Stretching zero-point energy of vinylphosphine

Consider the 7 bonds of vinylphosphine (SMILES C=CP), with the dihedral C–C–P–(lone pair) near 115°, leaving out all other motion: 1 is C–C (1.338 Å, a = 1.84 Å⁻¹); 2 is C–P (1.836 Å, a = 1.58 Å⁻¹); 3 is C–H (1.098 Å, a = 1.93 Å⁻¹); 4 is C–H (1.095 Å, a = 1.92 Å⁻¹); 5 is C–H (1.095 Å, a = 1.92 Å⁻¹); 6 is P–H (1.432 Å, a = 1.64 Å⁻¹); 7 is P–H (1.429 Å, a = 1.63 Å⁻¹). With Δrᵢ a bond's extension and aᵢ its Morse parameter, let xᵢ = aᵢΔrᵢ ∈ ℝ, pᵢ = −i∂/∂xᵢ and yᵢ = 1 − exp(−xᵢ). Wilson's kinetic matrix and B3LYP/def2-SVP force constants, rounded and without couplings under 0.4%, give symmetric matrices g and f. In cm⁻¹, H = p·gp + y·fy, with

p·gp = 9.51p₁² + 4.87p₂² + 67.5p₃² + 66.8(p₄² + p₅²) + 46.5p₆² + 45.9p₇² − 4.9p₁p₂ − 4.8p₁p₃ − 5.3p₁p₄ − 5.1p₁p₅ − 3.5p₂p₃ − 0.38(p₂p₆ + p₂p₇) − 4.6p₄p₅,
y·fy = 72500y₁² + 31100y₂² + 36600y₃² + 37800y₄² + 37900y₅² + 30000y₆² + 30900y₇² + 4700y₁y₂ + 1100(y₁y₃ + y₁y₅) + 1300y₁y₄ + 900y₂y₃ + 710y₂y₆.

Bound its lowest eigenvalue E. All claims are about this model, not about experiment.

Bounds, including any figure marked "at least", are rounded outwards (lower ones down, upper ones up); within lower bounds, ε and d·η/2 are rounded up, and the bonds' energies down. The percentages below come from the printed numbers.

Uncoupled, each bond would be a Morse oscillator with energy √(gᵢᵢfᵢᵢ) − gᵢᵢ/4, in all 827.969 + 387.957 + 1554.907 + 1572.337 + 1574.438 + 1169.476 + 1179.453 = 8266.537. Since |2gᵢⱼpᵢpⱼ| ≤ ε(gᵢᵢpᵢ² + gⱼⱼpⱼ²) for ε = |gᵢⱼ|/√(gᵢᵢgⱼⱼ), and likewise for f, paying for the cross terms leaves the shares (0.336, 0.516, 0.808, 0.859, 0.863, 0.987, 0.987) of the gᵢᵢ and (0.915, 0.924, 0.975, 0.987, 0.989, 0.988, 1) of the fᵢᵢ. So E ≥ 459.6 + 268.09 + 1381.44 + 1448.8 + 1455.56 + 1154.86 + 1171.83 = 7340.18, and with one quantum in bond 2 the next level is at least 7872.6.

Completing a square with any vector field F(x) gives p·gp ≥ div F − F·g⁻¹F. Take F = N(y − η) for a matrix N with diagonal d, so that div F = Σdᵢ(1 − yᵢ), and put η = f⁻¹d/2. What remains is a quadratic form, and

E ≥ tr N − d·η/2 whenever f − Nᵀg⁻¹N ⪰ 0.

For N = diag(548.8, 237.2, 1459.4, 1488.8, 1492.8, 1178.1, 1185) that matrix has the pivots 34400, 16400, 2860, 2950, 389, 100, 1.56, and E ≥ 7590.1 − 67.92. The choice N = √(gf) makes the matrix vanish. Its trace is half the sum of the harmonic frequencies 710.0, 1643.6, 2362.1, 2381.9, 3131.2, 3148.4, 3234.5, which before their rounding is at least 8305.86. It has d = (815.73, 370.79, 1570.24, 1587.44, 1589.67, 1181.08, 1190.92) and η = (0.00495, 0.00505, 0.0213, 0.0209, 0.0209, 0.0196, 0.0193), whose unrounded values give d·η/2 ≤ 75.97.

From above, take the product of exp(−bᵢ(1 − mᵢ)xᵢ + bᵢyᵢ), with b = (87.31, 79.91, 23.29, 23.79, 23.82, 25.4, 25.95) and means ⟨y⟩ = m = (0.00505, 0.00534, 0.0213, 0.0209, 0.0209, 0.0196, 0.0193). Its energy is 4095.87 (kinetic) + 4095.29 (variances) + 76.12 (m·fm). Ritz's method multiplies it by polynomials in y. Each distance below is to the best opposite bound, 8229.89 or 8230.01, relative to the anharmonic correction 75.97.

method | bound | distance | time
N diagonal | ≥ 7522.18 | 932% | 40 ms
N on bonds that meet (25 entries) | ≥ 8225.9 | 5.4% | 40 ms
N full (49 entries) | ≥ 8229.89 | 0.16% | 20 ms
degree 0 (1 function) | ≤ 8267.3 | 49% | 40 ms
degree 2 (36 functions) | ≤ 8231.4 | 2.0% | 50 ms
degree 4 (330 functions) | ≤ 8230.06 | 0.22% | 50 ms
degree 6 (1716 functions) | ≤ 8230.01 | 0.16% | 100 ms
degree 8 (6435 functions) | ≤ 8230.01 | 0.16% | 400 ms

Temple's inequality cannot start, since 7872.6 is 357 below the trial energy. So 8229.89 ≤ E ≤ 8230.01 for vinylphosphine, and the uncoupled value is too high by at least 36.

Forcing some entries of N to zero, and maximizing its trace again, shows what the 5 kinds of pair with the largest |NᵢⱼNⱼᵢ| are worth; the loss is the fall in the lower bound. Couplings are relative to the geometric mean of the diagonal, and the correlation of the y's is the Ritz state's.

pairs | bonds | in g | in f | correlation | loss
(1,2) | C–C, C–P | −0.360 | 0.049 | −0.200 | 190
(1,4) | C–C, C–H | −0.105 | 0.012 | −0.057 | 92
(1,5) | C–C, C–H | −0.101 | 0.010 | −0.054 | 90
(1,3) | C–C, C–H | −0.095 | 0.011 | −0.051 | 87
(4,5) | C–H, C–H | −0.034 | 0 | −0.017 | 55

For other masses, recalculate the full N, and the Ritz value at degree 8 with b and m adapted to the new g. A deuteron on bond 3 makes g₃₃ = 36.37 and 7815.62 ≤ E ≤ 7815.74. A deuteron on bond 4 makes g₄₄ = 35.99 and 7812.17 ≤ E ≤ 7812.29. A deuteron on bond 5 makes g₅₅ = 35.99 and 7811.80 ≤ E ≤ 7811.93. A deuteron on bond 6 makes g₆₆ = 24.02 and 7903.24 ≤ E ≤ 7903.36. A deuteron on bond 7 makes g₇₇ = 23.7 and 7900.26 ≤ E ≤ 7900.37. In this model deuterium therefore prefers bond 5 (C–H), by at least 0.24 cm⁻¹.

Gaps and ratios use the printed bounds unless stated. Intermediate decimals and uncertified values are each rounded from full precision. The final lower bound is that of the full N, kept to eight decimals.